Magnetization steps of spins 1/2 on a polyhedron of 13 triangles, 3 quadrilaterals and 3 pentagons

All 16 sites have spin s = 1/2. H = Σ J Sᵢ·Sⱼ over 33 bonds:
J = 1 on the path 1–2–…–16, 1–3, 1–16, 2–10, 4–6, 4–7, 4–14, 4–15, 5–10, 6–9, 6–10, 7–14, 8–13, 9–12, 10–12, 11–16, 12–16, 13–16, 14–16
Bound the lowest energy E(S) of each total spin. With M the total Sᶻ, which M are provably the ground state's in H − hM?

Bounds on E(S) are rounded outwards (lower ones down, upper ones up), and the largest ε is rounded up. Gaps, steps and percentages come from the printed numbers.

The polarized state has E(8) = 33×0.25 = 8.25. A magnon Σ uᵢS⁻ᵢ lowers this by ε if εuᵢ = Σⱼ J sⱼ(uᵢ − uⱼ). Here Σⱼ J sⱼ is 1.5 on {1,2,3,5,8,11,15}, 3 on {4,10,16}, 2.5 on {6,12,14} and 2 on {7,9,13}, which leads to ε(ε⁵ − 11ε⁴ + 44ε³ − (311/4)ε² + (471/8)ε − 15)(ε⁵ − 11ε⁴ + (185/4)ε³ − (739/8)ε² + 87ε − 975/32)² = 0. The largest ε is just under 3.9563. Magnons are bosons whose hard cores and SᶻSᶻ repulsion (J > 0) only raise the energy, so E(8 − k) ≥ 8.25 − 3.9563k, and ε is the saturation field.

For S = 5, split H − (31/8)M into solvable pieces, whose minima add up to a lower bound. S(A) sums the spins on the sites A, and a ⊗ b → c gives the sizes of two spins and of their sum. M′ is a piece's own M:
  (3/4) S₇·S₈ − (3/4)M′ is least at 1/2 ⊗ 1/2 → 0: (3/4)×(−3/4) − (3/4)×0 = −9/16; likewise S₈·S₉ and S₈·S₁₃
  (1/264) S₄·S(3,5) − (1/176)M′ is least at 1/2 ⊗ 1 → 1/2: (1/264)×(−1) − (1/176)×(1/2) = −7/1056; likewise S₄·S(3,15), S₁₀·S(2,5), S₁₀·S(2,11), S₁₆·S(1,11) and S₁₆·S(1,15)
  (13/88) S₄·S(3,6) − (39/176)M′ is least at 1/2 ⊗ 1 → 1/2: (13/88)×(−1) − (39/176)×(1/2) = −91/352; likewise S₄·S(3,14), S₁₀·S(2,6), S₁₀·S(2,12), S₁₆·S(1,12) and S₁₆·S(1,14)
  (13/22) S₄·S(3,5,15) − (13/11)M′ is least at 1/2 ⊗ 3/2 → 1: (13/22)×(−5/4) − (13/11)×1 = −169/88; likewise S₁₀·S(2,5,11) and S₁₆·S(1,11,15)
  (7/66) S₄·S(3,5,6,7,14,15) is least at 1/2 ⊗ 3 → 5/2: (7/66)×(−2) = −7/33; likewise S₁₀·S(2,5,6,9,11,12) and S₁₆·S(1,11…15)
  (53/264) S₆·S(5,7) − (53/176)M′ is least at 1/2 ⊗ 1 → 1/2: (53/264)×(−1) − (53/176)×(1/2) = −371/1056; likewise S₆·S(5,9), S₁₂·S(9,11), S₁₂·S(11,13), S₁₄·S(7,15) and S₁₄·S(13,15)
  (5/22) S₆·S(7,9) − (15/44)M′ is least at 1/2 ⊗ 1 → 1/2: (5/22)×(−1) − (15/44)×(1/2) = −35/88; likewise S₁₂·S(9,13) and S₁₄·S(7,13)
  (1/2) S(1,2,3)² − (3/2)M′ is least at spin 1/2: (1/2)×(3/4) − (3/2)×(1/2) = −3/8
  (79/528) S(4,5,6)² − (79/176)M′ is least at spin 1/2: (79/528)×(3/4) − (79/176)×(1/2) = −79/704; likewise S(4,14,15)², S(5,6,10)², S(10,11,12)², S(11,12,16)² and S(14,15,16)²
  (59/264) S(4,6,7)² − (59/88)M′ is least at spin 1/2: (59/264)×(3/4) − (59/88)×(1/2) = −59/352; likewise S(4,7,14)², S(6,9,10)², S(9,10,12)², S(12,13,16)² and S(13,14,16)²
  (1/8) S(6,8)·S(7,9) − (1/4)M′ is least at 1 ⊗ 1 → 1: (1/8)×(−1) − (1/4)×1 = −3/8; likewise S(7,13)·S(8,14) and S(8,12)·S(9,13)
Bonds in several pieces get their full J: 13/22 + 2×13/88 + 7/66 + 2×1/264 = 1 on 1–16; 13/22 + 79/264 + 7/66 + 1/264 = 1 on 4–5; 59/132 + 79/264 + 13/88 + 7/66 = 1 on 4–6; 2×59/132 + 7/66 = 1 on 4–7; 2×79/264 + 2×53/264 = 1 on 5–6; 59/132 + 5/22 + 53/264 + 1/8 = 1 on 6–7; 3/4 + 2×1/8 = 1 on 7–8 (and bonds equivalent by symmetry). The pieces' fields total 3/2 + 13/11 + 2×39/176 + 2×1/176 = 69/22 on 1, 2, 3; 13/11 + 2×59/88 + 2×79/176 + 2×39/176 + 2×1/176 = 31/8 on 4, 10, 16; 2×13/11 + 2×79/176 + 2×53/176 + 2×1/176 = 31/8 on 5, 11, 15; 2×59/88 + 2×79/176 + 15/44 + 2×53/176 + 1/4 + 2×39/176 = 31/8 on 6, 12, 14; 3/4 + 2×59/88 + 2×15/44 + 2×53/176 + 2×1/4 = 31/8 on 7, 9, 13; 3×3/4 + 3×1/4 = 3 on 8. The field missing on single spins costs at most 3×(65/88)×(1/2) + (7/8)×(1/2) = 17/11. Subtract the squares' s(s+1) terms, 2169/352. The sum is −3×9/16 − 6×7/1056 − 6×91/352 − 3×169/88 − 3×7/33 − 6×371/1056 − 3×35/88 − 3/8 − 6×79/704 − 6×59/352 − 3×3/8 − 17/11 − 2169/352 = −525/22, so at M = S, E(S) ≥ −525/22 + (31/8)S.

A moment bound minimizes ⟨H⟩ requiring only ⟨O†O⟩ ≥ 0 for spin polynomials O of a given degree, and that S² acts as S(S+1) in the moments used. From degree 2 it also uses two facts about a sector's lowest state: ⟨[H, Sᵢ·Sⱼ×Sₖ]⟩ = 0, and ⟨[O, [H, O]]⟩ ≥ 0 for O = Σ c Sᵢ·Sⱼ. At S = 5 the sizes are 30 (<0.1 s) and 1015 (3 s) moments. Certified bounds on E(S), with the pieces retuned for each S:
S | multiplets | magnons ≥ | pieces ≥ | degree 1 ≥ | degree 2 ≥ | trial ≤
7 | 15 | 4.293 | 3.983 | −6.478 | 4.292 | 4.294
6 | 104 | 0.337 | −0.284 | −9.116 | 0.635 | 0.716
5 | 440 | −3.619 | −4.489 | −11.076 | −2.483 | −2.409
4 | 1260 | −7.576 | −7.468 | −12.561 | −4.888 | −4.720
3 | 2548 | −11.532 | −9.850 | −13.595 | −6.547 | −6.279
2 | 3640 | −15.488 | −10.750 | −14.201 | −7.660 | −7.263
1 | 3432 | −19.445 | −10.750 | −14.395 | −8.273 | −7.937
0 | 1430 | −23.401 | −10.750 | −13.963 | −8.349 | −8.050

Relative to the spectrum's width, about 8.25 + 8.05 = 16.3, the worst gaps to the trial energies are 94% for magnons (at S = 0), 22% for pieces (at S = 3), 66% for degree 1 (at S = 7) and 2.4% for degree 2 (at S = 2).

M = S is lowest wherever its trial energy − hS is below the lower bound − hS′ of every other spin S′. That proves these steps below saturation:
  M = 3 between h = −6.279 + 7.66 = 1.381 and −4.888 + 6.279 = 1.391
  M = 4 between h = −4.72 + 6.547 = 1.827 and −2.483 + 4.72 = 2.237
  M = 5 between h = −2.409 + 4.888 = 2.479 and 0.635 + 2.409 = 3.044
  M = 6 between h = 0.716 + 2.483 = 3.199 and 4.293 − 0.716 = 3.577
  M = 7 between h = 4.294 − 0.635 = 3.659 and 8.25 − 4.294 = 3.956
The widest of these, at 5/8 of the full M, spans 14% of the saturation field. The table leaves M = 0, 1 and 2 undecided.